The vorticity at which a superconducting disc nucleates in a non-uniform field

The linearized Ginzburg–Landau operator H = (−i∇ − A)² − 16r² acts on the continuum disc r < 1, with ∂ψ/∂r = −½ψ at r = 1. The field is B = 6 + 4r², plus a line of 2/3 flux quanta at the centre, where ψ vanishes, so A_φ = (2/3)/r + 3r + r³. Which angular factor e^(imφ) has the lowest level E, and what is E?

Bounds, including those on the potential, are rounded outwards (lower ones down, upper ones up). Gaps come from the printed numbers.

The enclosed flux is Φ = 2/3 + 3r² + r⁴ quanta, and sector m has the potential (m − Φ)²/r² − 16r². Since 2/3 ≤ Φ ≤ 14/3, any m < 0 or m > 5 has a higher potential everywhere than the nearer of those two, and can't be lowest. Put x = r² and write the radial function as r^|m − 2/3| f(x). For f > 0 obeying the boundary conditions, a sector's lowest level lies within the range of Hf/f (Barta). When its numerator and denominator are expanded in x^j(1 − x)^(n − j), with n the larger degree, Hf/f is a weighted mean of the ratios of their coefficients. Numerical solutions suggest separating the sectors at −4.7.

The potential alone exceeds 3.6 for m = 0 and −4.1 for m = 1.

m = 3: Hf = [−12x f″ − 40f′ − (42 + 35x − 18x² − 3x³)f]/3, with f′(1) = −(17/12)f(1).
  f = 69 − 48x − 9x² + 16x³ − 4x⁴, f′ = −48 − 18x + 48x² − 16x³,
  Hf/f = (−978 + 537x + 228x² + 202x³ − 698x⁴ + 401x⁵ − 24x⁶ − 12x⁷)/(207 − 144x − 27x² + 48x³ − 12x⁴).
The ratios are −978/207 ≈ −4.72, −6309/1305 ≈ −4.83, −17088/3456 ≈ −4.94, −24833/4998 ≈ −4.97, −21100/4275 ≈ −4.94, −10684/2169 ≈ −4.93, −2992/606 ≈ −4.94, −344/72 ≈ −4.78, all below −4.7.

m = 2: Hf = [−12x f″ − 28f′ − (24 + 29x − 18x² − 3x³)f]/3, with f′(1) = −(11/12)f(1).
  f = 48 − 18x − 17x² + 14x³ − 3x⁴, f′ = −18 − 34x + 42x² − 12x³,
  Hf/f = (−648 + 400x − 390x² + 745x³ − 694x⁴ + 288x⁵ − 12x⁶ − 9x⁷)/(144 − 54x − 51x² + 42x³ − 9x⁴).
The ratios are −648/144 ≈ −4.50, −4136/954 ≈ −4.34, −11598/2649 ≈ −4.38, −17885/4017 ≈ −4.45, −16294/3609 ≈ −4.51, −8832/1929 ≈ −4.58, −2624/570 ≈ −4.60, −320/72 ≈ −4.44, all above −4.7.

m = 4: Hf = [−12x f″ − 52f′ − (60 + 41x − 18x² − 3x³)f]/3, with f′(1) = −(23/12)f(1).
  f = 48 − 49x + 13x², f′ = −49 + 26x,
  Hf/f = (−332 − 692x + 2093x² − 1271x³ + 87x⁴ + 39x⁵)/(144 − 147x + 39x²).
The ratios are −332/144 ≈ −2.31, −2352/573 ≈ −4.10, −3995/891 ≈ −4.48, −2464/675 ≈ −3.65, −604/249 ≈ −2.43, −76/36 ≈ −2.11, all above −4.7.

m = 5: Hf = [−12x f″ − 64f′ − (78 + 47x − 18x² − 3x³)f]/3, with f′(1) = −(29/12)f(1).
  f = 62 − 71x + 21x², f′ = −71 + 42x,
  Hf/f = (−292 − 568x + 2815x² − 2079x³ + 165x⁴ + 63x⁵)/(186 − 213x + 63x²).
The ratios are −292/186 ≈ −1.57, −2028/717 ≈ −2.83, −2377/1071 ≈ −2.22, 38/771 ≈ 0.05, 720/267 ≈ 2.70, 104/36 ≈ 2.89, all above −4.7.

So the ground state has m = 3. Polynomials fitted to flatten Hf/f about the numerical energies, checked exactly, for it and for m = 2, which lies about 0.411 higher:
degree | E ≥ | E ≤ | m = 2 level ≥ | ≤ | E's gap/splitting | seconds
3 | −5.24 | −4.59 | −4.66 | −4.33 | 1.6 | 0.009
4 | −4.912 | −4.891 | −4.503 | −4.478 | 0.051 | 0.01
6 | −4.90148 | −4.90074 | −4.49014 | −4.48984 | 0.0018 | 0.02
8 | −4.9010998 | −4.9010930 | −4.4899911 | −4.4899865 | 1.7e-5 | 0.03
11 | −4.9010963788 | −4.9010963770 | −4.48998882050 | −4.48998881972 | 4.4e-9 | 0.03

The candidate sectors' lowest levels are about 6.527 (m = 0), −1.795 (m = 1), −4.490 (m = 2), −4.901 (m = 3), −3.083 (m = 4) and 0.936 (m = 5).

The lowest sector as B is scaled, with the flux line fixed:
factor | m | lower | upper
0.3 | 1 | −7.1933 | −7.1932
0.55 | 2 | −6.3066 | −6.3065
0.85 | 2 | −5.4515 | −5.4514
1 | 3 | −4.9011 | −4.9010
1.1 | 3 | −4.6286 | −4.6285